Bounds on the charge gap of squaric acid in the extended Hubbard model

The molecule is C₄H₂O₄, with the SMILES O=C1C(O)=C(O)C1=O. Its eight heavy atoms, numbered in that order, have one π orbital each, and the eight bonds are 1–2–3–4, 5–6, 7–8, 2–7, 3–5 and 5–7. The Hamiltonian is H = −t Σ hᵢⱼ + Σ εᵢnᵢ + U Σ nᵢ↑nᵢ↓ + V Σ (nᵢ − zᵢ)(nⱼ − zⱼ), where hᵢⱼ = Σσ (c†ᵢσ cⱼσ + h.c.) hops along a bond. Here t = 1, U = 6 and V = 1 on the bonds, so energies are in units of t. The site energy εᵢ is −1 on oxygens 1 and 8, −5 on oxygens 4 and 6, and 0 elsewhere. The core charge zᵢ is 2 on atoms 4 and 6, and 1 elsewhere.

E(N) is the lowest energy of this finite lattice model with N π electrons and any spin. We bound Δ = E(11) + E(9) − 2E(10), the model's ionization energy less its electron affinity.

Bounds are rounded outwards (lower ones down, upper ones up). Differences and percentages come from the printed numbers.

The Hückel levels are −5.2499, −5.1667, −2.3344, −1.4737, −0.8795, 0.4127, 0.4639 and 2.2278, so 10 free electrons close a shell below a gap of 1.2922. Atom by atom, the frontier orbitals are (0.49, −0.06, −0.49, 0.12, −0.49, 0.12, −0.06, 0.49) at −0.8795 and (0.28, −0.39, −0.51, 0.09, 0.51, −0.09, 0.39, −0.28) at 0.4127. The interaction alone is least for occupations such as 11211111, 21211111 and 21212111, with 9, 10 and 11 electrons.

energy | N = 9 | N = 10 | N = 11 | second difference
free electrons | −29.3289 | −30.2084 | −29.7957 | 1.2922
least interaction energy | 5 | 11 | 17 | 0
best determinant found (upper bounds) | −14.357 | −12.690 | −8.017 | 3.006
Lanczos vector (upper bounds) | −15.295 | −13.313 | −8.602 | 2.729

The Lanczos vectors have spins 1/2, 0 and 1/2. To prove Δ > 0, lower bounds on E(9) and E(11) must add up to more than 2×(−13.313) = −26.626. For each N we minimize ⟨H⟩ over moments for which ⟨A†B⟩ is a positive semidefinite matrix and ⟨A†(Σnᵢ − N)⟩ = 0, averaging over the symmetry (1↔8, 2↔7, 3↔5, 4↔6), and verify the dual solution in interval arithmetic. For N = 9 and 11 every multiplet has a member with total Sᶻ = ½, so that is fixed too. Rung 0 draws A and B from 1, cᵢσ, nᵢ, nᵢ↑nᵢ↓, cᵢ↑cᵢ↓ and the spins Sᵢ, and each later rung adds a family, all together with adjoints, spin-rotated images and i ↔ j.

rung | added | most moments | seconds | E(9) ≥ | E(10) ≥ | E(11) ≥ | Δ ≥ | Δ ≤
0 | – | 208 | 0.4 | −20.144 | −17.676 | −12.142 | −5.660 | 11.455
1 | nᵢ↓cᵢ↑ on the 8 atoms | 296 | 0.3 | −17.215 | −14.757 | −10.561 | −1.150 | 5.617
2 | c†c and cc on all 28 pairs (the D, Q and G conditions) | 1796 | 47 | −15.607 | −13.514 | −9.054 | 1.965 | 3.131
3 | Sᶻᵢcⱼ↑ + S⁻ᵢcⱼ↓ on the 8 bonds | 1998 | 51 | −15.573 | −13.447 | −9.028 | 2.025 | 2.997
4 | nᵢcⱼ↑ on the 8 bonds | 2360 | 64 | −15.505 | −13.414 | −8.917 | 2.204 | 2.931
5 | c†ⱼ↓cᵢ↑cᵢ↓ on the 8 bonds | 2836 | 79 | −15.473 | −13.391 | −8.854 | 2.299 | 2.885
6 | Sᶻᵢcₖ↑ + S⁻ᵢcₖ↓ on the 10 pairs i, k two bonds apart | 3686 | 119 | −15.435 | −13.368 | −8.811 | 2.380 | 2.839

Rung 2 is the first to prove Δ > 0. By the last, 10 electrons are favoured over both 9 and 11 for every chemical potential between −13.313 + 15.435 = 2.122 and −8.811 + 13.313 = 4.502. From rung 2 on, the interaction provably widens the free gap of 1.2922. Rung 3 shows that the determinants' 3.006 is too high. The last brackets on the three energies are 0.140, 0.055 and 0.209 wide, which makes that on Δ 0.459 wide, or 17% of the trial states' |Δ|.

Rung 5 gives these bounds when it is told less about the sector.

rung 5 with | E(9) ≥ | E(10) ≥ | E(11) ≥ | Δ ≥ | Δ ≤
no condition on Sᶻ | −15.535 | −13.391 | −8.941 | 2.150 | 2.885
only ⟨Σnᵢ⟩ = N | −15.540 | −13.393 | −8.943 | 2.143 | 2.889

These are some of the last rung's uncertified moments, with the symmetry-averaged trial states' in brackets.

moment | N = 9 | N = 10 | N = 11
⟨n₁⟩ | 1.017 (1.020) | 1.052 (1.048) | 1.300 (1.336)
⟨n₂⟩ | 0.932 (0.940) | 0.975 (0.973) | 1.118 (1.138)
⟨n₃⟩ | 0.873 (0.862) | 1.033 (1.034) | 1.122 (1.071)
⟨n₄⟩ | 1.678 (1.677) | 1.940 (1.944) | 1.959 (1.954)
Σ⟨nᵢ↑nᵢ↓⟩ | 1.784 (1.797) | 2.422 (2.423) | 3.278 (3.291)

For other values of V rung 4 gives:

V | E(9) | E(10) | E(11) | Δ ≥ | trial Δ | Δ ≤
0 | [−15.056, −14.892] | [−12.973, −12.889] | [−8.492, −8.258] | 2.230 | 2.628 | 2.796
0.75 | [−15.369, −15.178] | [−13.289, −13.196] | [−8.788, −8.502] | 2.235 | 2.712 | 2.898
1.5 | [−15.835, −15.573] | [−13.702, −13.578] | [−9.225, −8.842] | 2.096 | 2.741 | 2.989
3 | [−18.521, −17.548] | [−15.648, −15.128] | [−11.270, −10.884] | 0.465 | 1.824 | 2.864
6 | [−36.083, −35.979] | [−31.110, −30.970] | [−24.025, −23.976] | 1.832 | 1.985 | 2.265